Positive operators on three qubits: is AB + BA ≥ 0?

X, Y, Z are Pauli matrices, and a string is a product of them. Show that A and B are nonnegative, and decide whether AB + BA ≥ 0, as it would be for numbers.
  (a) A = 4 + Z₂ − 2X₁Z₃ − X₂Z₃; B = 5 − X₂X₃ − X₁Z₃ − 3Z₁Z₃
  (b) A = 7 − 3Z₂ − 3X₁Z₃ − 2X₂Z₃; B = 5 + 4X₂X₃ + X₁Z₃ + 2Z₁Z₃
  (c) A = 8 − 4Z₂ − 3X₁Z₃ + 2X₂Z₃; B = 8 − 4X₂X₃ − 4X₁Z₃ − 4Z₁Z₃
  (d) A = 8 − 2Z₂ + 4X₁Z₃ − 3X₂Z₃; B = 5 + 3X₂X₃ + 2X₁Z₃ − 3Z₁Z₃

Bounds are rounded outwards (lower ones down, upper ones up).

(a) A sum Σ aP of mutually anticommuting strings squares to Σ a², so it is at least −√(Σ a²). Splitting the terms into such groups,
  Z₂ − X₂Z₃ ≥ −√(1 + 1) = −√2
  −2X₁Z₃ ≥ −2
and A ≥ 2 − √2 ≥ 0.58. Likewise
  −X₂X₃ − X₁Z₃ − 3Z₁Z₃ ≥ −√(1 + 1 + 9) = −√11
and B ≥ 5 − √11 ≥ 1.68. If A and B commuted, that would settle it. But AB − BA = −2iY₂X₃ + 4iX₁X₂Y₃ − 12iY₁ + 2iY₃.

Anticommuting pairs drop out of the symmetric product: AB + BA = 44 − 2X₁Z₂Z₃ − 6Z₁Z₂Z₃ + 10Z₂ − 28X₁Z₃ + 2X₁X₂ + 6Z₁X₂ − 10X₂Z₃ − 8X₂X₃ − 24Z₁Z₃. The question is whether M = AB + BA = 44 + 2H is nonnegative, where H = −X₁Z₂Z₃ − 3Z₁Z₂Z₃ + 5Z₂ − 14X₁Z₃ + X₁X₂ + 3Z₁X₂ − 5X₂Z₃ − 4X₂X₃ − 12Z₁Z₃.

Take the state (unnormalized, with Z = 1 on ↑):
  2|↑↑↑⟩ + 5|↑↓↑⟩ + |↓↑↑⟩ + |↓↑↓⟩ + 3|↓↓↑⟩ on sites 1, 2 and 3, with ⟨Z₂⟩ = −7/10, ⟨X₁X₂⟩ = 11/20, ⟨X₁Z₃⟩ = 17/20, ⟨Z₁X₂⟩ = 7/20, ⟨Z₁Z₃⟩ = 1/2, ⟨X₂X₃⟩ = 3/20, ⟨X₂Z₃⟩ = 13/20, ⟨X₁Z₂Z₃⟩ = −13/20, ⟨Z₁Z₂Z₃⟩ = −3/10
This gives ⟨H⟩ = 13/20 − 3·(−3/10) + 5·(−7/10) − 14·(17/20) + 11/20 + 3·(7/20) − 5·(13/20) − 4·(3/20) − 12·(1/2) = −221/10 = −22.1. Then ⟨M⟩ = 44 + 2·(−22.1) = −0.2, so the inequality is false. M's least eigenvalue (uncertified) is about −0.402.

(b) Grouping the terms,
  −3Z₂ − 2X₂Z₃ ≥ −√(9 + 4) = −√13
  −3X₁Z₃ ≥ −3
and A ≥ 4 − √13 ≥ 0.39. Likewise
  4X₂X₃ + X₁Z₃ + 2Z₁Z₃ ≥ −√(16 + 1 + 4) = −√21
and B ≥ 5 − √21 ≥ 0.41. But AB − BA = −24iY₂X₃ − 24iX₁X₂Y₃ + 12iY₁ − 16iY₃.

Now AB + BA = 64 − 6X₁Z₂Z₃ − 12Z₁Z₂Z₃ − 30Z₂ − 16X₁Z₃ − 4X₁X₂ − 8Z₁X₂ − 20X₂Z₃ + 56X₂X₃ + 28Z₁Z₃. The question is whether M = AB + BA = 64 + 2H is nonnegative, where H = −3X₁Z₂Z₃ − 6Z₁Z₂Z₃ − 15Z₂ − 8X₁Z₃ − 2X₁X₂ − 4Z₁X₂ − 10X₂Z₃ + 28X₂X₃ + 14Z₁Z₃.

Take the state:
  5|↑↑↑⟩ + 6|↑↑↓⟩ − |↑↓↑⟩ − 5|↑↓↓⟩ + 4|↓↑↑⟩ − 6|↓↑↓⟩ + 5|↓↓↑⟩ on sites 1, 2 and 3, with ⟨Z₂⟩ = 31/82, ⟨X₁X₂⟩ = ⟨X₁Z₃⟩ = 51/82, ⟨Z₁X₂⟩ = −55/82, ⟨Z₁Z₃⟩ = −10/41, ⟨X₂X₃⟩ = −61/82, ⟨X₂Z₃⟩ = 45/82, ⟨X₁Z₂Z₃⟩ = 61/82, ⟨Z₁Z₂Z₃⟩ = 29/82
This gives ⟨H⟩ = −3·(61/82) − 6·(29/82) − 15·(31/82) − 8·(51/82) − 2·(51/82) − 4·(−55/82) − 10·(45/82) + 28·(−61/82) + 14·(−10/41) = −1775/41 ≤ −43.2926. Then ⟨M⟩ = 64 + 2·(−1775/41) = −926/41 ≤ −22.5853, so the inequality is false. M's least eigenvalue is about −22.656.

(c) Grouping the terms,
  −4Z₂ + 2X₂Z₃ ≥ −√(16 + 4) = −2√5
  −3X₁Z₃ ≥ −3
and A ≥ 5 − 2√5 ≥ 0.52. Likewise
  −4X₂X₃ − 4X₁Z₃ − 4Z₁Z₃ ≥ −√(16 + 16 + 16) = −4√3
and B ≥ 8 − 4√3 ≥ 1.07. But AB − BA = 32iY₂X₃ + 24iX₁X₂Y₃ − 24iY₁ − 16iY₃.

Now AB + BA = 152 + 32X₁Z₂Z₃ + 32Z₁Z₂Z₃ − 64Z₂ − 112X₁Z₃ − 16X₁X₂ − 16Z₁X₂ + 32X₂Z₃ − 64X₂X₃ − 64Z₁Z₃. The question is whether M = AB + BA = 152 + 16H is nonnegative, where H = 2X₁Z₂Z₃ + 2Z₁Z₂Z₃ − 4Z₂ − 7X₁Z₃ − X₁X₂ − Z₁X₂ + 2X₂Z₃ − 4X₂X₃ − 4Z₁Z₃.

Take the state:
  7|↑↑↑⟩ − |↑↑↓⟩ − 2|↑↓↑⟩ + 6|↓↑↑⟩ + |↓↑↓⟩ − |↓↓↑⟩ + 3|↓↓↓⟩ on sites 1, 2 and 3, with ⟨Z₂⟩ = 73/101, ⟨X₁X₂⟩ = −44/101, ⟨X₁Z₃⟩ = 90/101, ⟨Z₁X₂⟩ = −22/101, ⟨Z₁Z₃⟩ = 25/101, ⟨X₂X₃⟩ = 38/101, ⟨X₂Z₃⟩ = −46/101, ⟨X₁Z₂Z₃⟩ = 82/101, ⟨Z₁Z₂Z₃⟩ = 1/101
This gives ⟨H⟩ = 2·(82/101) + 2·(1/101) − 4·(73/101) − 7·(90/101) + 44/101 + 22/101 + 2·(−46/101) − 4·(38/101) − 4·(25/101) = −1034/101 ≤ −10.2376. Then ⟨M⟩ = 152 + 16·(−1034/101) = −1192/101 ≤ −11.8019, so the inequality is false. M's least eigenvalue is about −12.119.

(d) Grouping the terms,
  −2Z₂ − 3X₂Z₃ ≥ −√(4 + 9) = −√13
  4X₁Z₃ ≥ −4
and A ≥ 4 − √13 ≥ 0.39. Likewise
  3X₂X₃ + 2X₁Z₃ − 3Z₁Z₃ ≥ −√(9 + 4 + 9) = −√22
and B ≥ 5 − √22 ≥ 0.30. But AB − BA = −12iY₂X₃ + 24iX₁X₂Y₃ + 24iY₁ − 18iY₃.

Now AB + BA = 96 − 8X₁Z₂Z₃ + 12Z₁Z₂Z₃ − 20Z₂ + 72X₁Z₃ − 12X₁X₂ + 18Z₁X₂ − 30X₂Z₃ + 48X₂X₃ − 48Z₁Z₃. The question is whether M = AB + BA = 96 + 2H is nonnegative, where H = −4X₁Z₂Z₃ + 6Z₁Z₂Z₃ − 10Z₂ + 36X₁Z₃ − 6X₁X₂ + 9Z₁X₂ − 15X₂Z₃ + 24X₂X₃ − 24Z₁Z₃.

Take the state:
  4|↑↑↓⟩ − 3|↑↓↑⟩ − 2|↑↓↓⟩ + |↓↑↑⟩ + 5|↓↑↓⟩ − 3|↓↓↓⟩ on sites 1, 2 and 3, with ⟨Z₂⟩ = 5/16, ⟨X₁X₂⟩ = −25/32, ⟨X₁Z₃⟩ = −13/16, ⟨Z₁X₂⟩ = 7/32, ⟨Z₁Z₃⟩ = 11/32, ⟨X₂X₃⟩ = −15/32, ⟨X₂Z₃⟩ = 23/32, ⟨X₁Z₂Z₃⟩ = −7/16, ⟨Z₁Z₂Z₃⟩ = −3/32
This gives ⟨H⟩ = −4·(−7/16) + 6·(−3/32) − 10·(5/16) + 36·(−13/16) − 6·(−25/32) + 9·(7/32) − 15·(23/32) + 24·(−15/32) − 24·(11/32) = −877/16 = −54.8125. Then ⟨M⟩ = 96 + 2·(−54.8125) = −13.625, so the inequality is false. M's least eigenvalue is about −13.906.